Ising model on the tetragonal hyperhoneycomb net, with J₁, J₁′, J₂ and h

The infinite tetragonal hyperhoneycomb net has sites (0,1,−1), (0,0,0), (0,0,2), (1,0,3), repeated with periods (2,0,0), (0,2,0) and (1,1,6), with metric R² = 3x² + 3y² + z². Each site has a spin σ = ±1, and H = Σ J σᵢσⱼ − Σ h σᵢ, counting each pair once, with couplings labelled by symmetry class.

class | R² | example | pairs per site
1 | 4 | (0,1,−1) to (0,0,0), Δz = ±1 | 1
1′ | 4 | (0,0,0) to (0,0,2), Δz = ±2 | 1/2
2 | 12 | (0,0,0) to (1,0,3), Δz = ±3 | 2

Bound the ground-state energy per site, E₀, for (J₁, J₁′, J₂, h) = (4, 3, 1, 8), (−6, −3, 1, 2) and (3, 2, 1, 3).

With spatial averages M = ⟨σ⟩ and C = ⟨σᵢσⱼ⟩, the energy per site is E = J₁C₁ + (1/2)J₁′C₁′ + 2J₂C₂ − hM. An inequality that holds in every state of a small cluster can be averaged over all the cluster's symmetry images. That makes it a linear constraint on these moments in any configuration, periodic or not. Below, a, b, c, … are the values on a cluster's sites, in order, and brackets give the classes of their pairs. Each step adds a constraint that the last optimum violates, and minimizes E again. The steps were picked from a wider search, with the final certificate known.

For (4, 3, 1, 8), E = −8M + 4C₁ + (3/2)C₁′ + 2C₂. Term by term, E ≥ −31/2 at the moments (M, C₁, C₁′, C₂) = (1, −1, −1, −1).
On the pair a (0,1,−1), b (0,0,0) [in class 1], L₁ = ⟨(1−a)(1−b)⟩ = 1 − 2M + C₁ ≥ 0. It was −2 at the last optimum; now linear programming gives E ≥ −15/2 at (1, 1, −1, −1).
On (0,0,0), (1,0,3) [in class 2], L₂ = ⟨(1−a)(1−b)⟩ = 1 − 2M + C₂ ≥ 0. It was −2, but (0, −1, −1, −1) still reaches −15/2.
On the triangle a (0,1,−1), b (0,0,0), c (0,0,2) [ab in class 1; bc in 1′; ac in 2], ⟨(a+b+c)²⟩ = 3 + 2C₁ + 2C₁′ + 2C₂ ≥ 1, as the sum is odd, so L₃ = 1 + C₁ + C₁′ + C₂ ≥ 0. It was −2; now E ≥ −11/2 at (1/2, 0, −1, 0).
On (0,0,0), (0,0,2) [in class 1′], L₄ = ⟨(1−a)(1−b)⟩ = 1 − 2M + C₁′ ≥ 0. It was −1; now E ≥ −31/6 at (1/3, −1/3, −1/3, −1/3).
The certificate is E + 31/6 = (17/6)L₁ + (5/6)L₂ + (7/6)L₃ + (1/3)L₄, in which no term is negative. From above, a search of periodic cells suggests σ = −1 only where z ≡ 0, 5 mod 9 (12-site cell). Per cell 8 of 12, 4 of 6 and 16 of 24 pairs are antiparallel, which matches the optimum, so E₀ = −31/6.
Relative to the ordering energy (a uniformly random configuration’s energy minus this one’s), 31/6, the gap went 200%, 45%, 45%, 6.5%, 0, and dropping one constraint reopens it to 65% (L₁), 16% (L₂), 45% (L₃) or 6.5% (L₄). For general couplings the multipliers are (4J₁ − J₁′ − 4J₂ + h)/6 on L₁, (8J₂ + h − 2J₁ − J₁′)/6 on L₂, (2J₁ + J₁′ + 4J₂ − h)/6 on L₃ and (2J₁′ + h − 2J₁ − 4J₂)/6 on L₄. Varying J₂ alone, the proof holds for 3/8 ≤ J₂ ≤ 3/2. Below 3/8 the structure is beaten by σ = −1 only where z ≡ 2 mod 3 (4-site cell), with moments (0, −1, −1, 1). Above 3/2 it is beaten by σ = −1 only where z ≡ 0 mod 2 (4-site cell), with moments (0, −1, 1, −1).

For (−6, −3, 1, 2), E = −2M − 6C₁ − (3/2)C₁′ + 2C₂. With L₁ to L₄, E ≥ −19/2 at (0, 1, 1, −1).
On the sites of L₃, (a−b+c)² ≥ 1 gives L₅ = 1 − C₁ − C₁′ + C₂ ≥ 0. It was −2; now E ≥ −15/2 at (1, 1, 1, 1).
The certificate is E + 15/2 = L₂ + L₅ + 5(1 − C₁) + (1/2)(1 − C₁′). Take σ = +1 everywhere. Per cell 0 of 4, 0 of 2 and 0 of 8 pairs are antiparallel, which matches the optimum, so E₀ = −15/2.
Relative to the ordering energy, 15/2, the gap went 27%, 0, and dropping one constraint reopens it to 27% (L₅). Dropping just L₂ costs nothing. For general couplings the multipliers are h/2 on L₂, (4J₂ − h)/2 on L₅, (h − 2J₁ − 4J₂)/2 on (1 − C₁) and (h − J₁′ − 4J₂)/2 on (1 − C₁′). Varying J₂ alone, the proof holds for 1/2 ≤ J₂ ≤ 5/4. Above 5/4 the structure is beaten by σ = −1 only where 2x + z ≡ 1, 2 mod 4 (4-site cell), with moments (0, 1, −1, −1).

For (3, 2, 1, 3), E = −3M + 3C₁ + C₁′ + 2C₂. With L₁ to L₅, E ≥ −4 at (0, −1, 1, −1).
The certificate is E + 4 = (3/2)L₁ + L₃ + (1/2)(1 + C₁) + (1 + C₂). Take σ = −1 only where z ≡ 0 mod 2 (4-site cell). Per cell 4 of 4, 0 of 2 and 8 of 8 pairs are antiparallel, which matches the optimum, so E₀ = −4.
Relative to the ordering energy, 4, dropping one constraint reopens the gap to 13% (L₁) or 50% (L₃). As M = −(1/2)L₁ + (1/2)(1 + C₁), any configuration within ε of E₀ has −(1/3)ε ≤ M ≤ ε.

The searches whose results were kept took 0.8 s.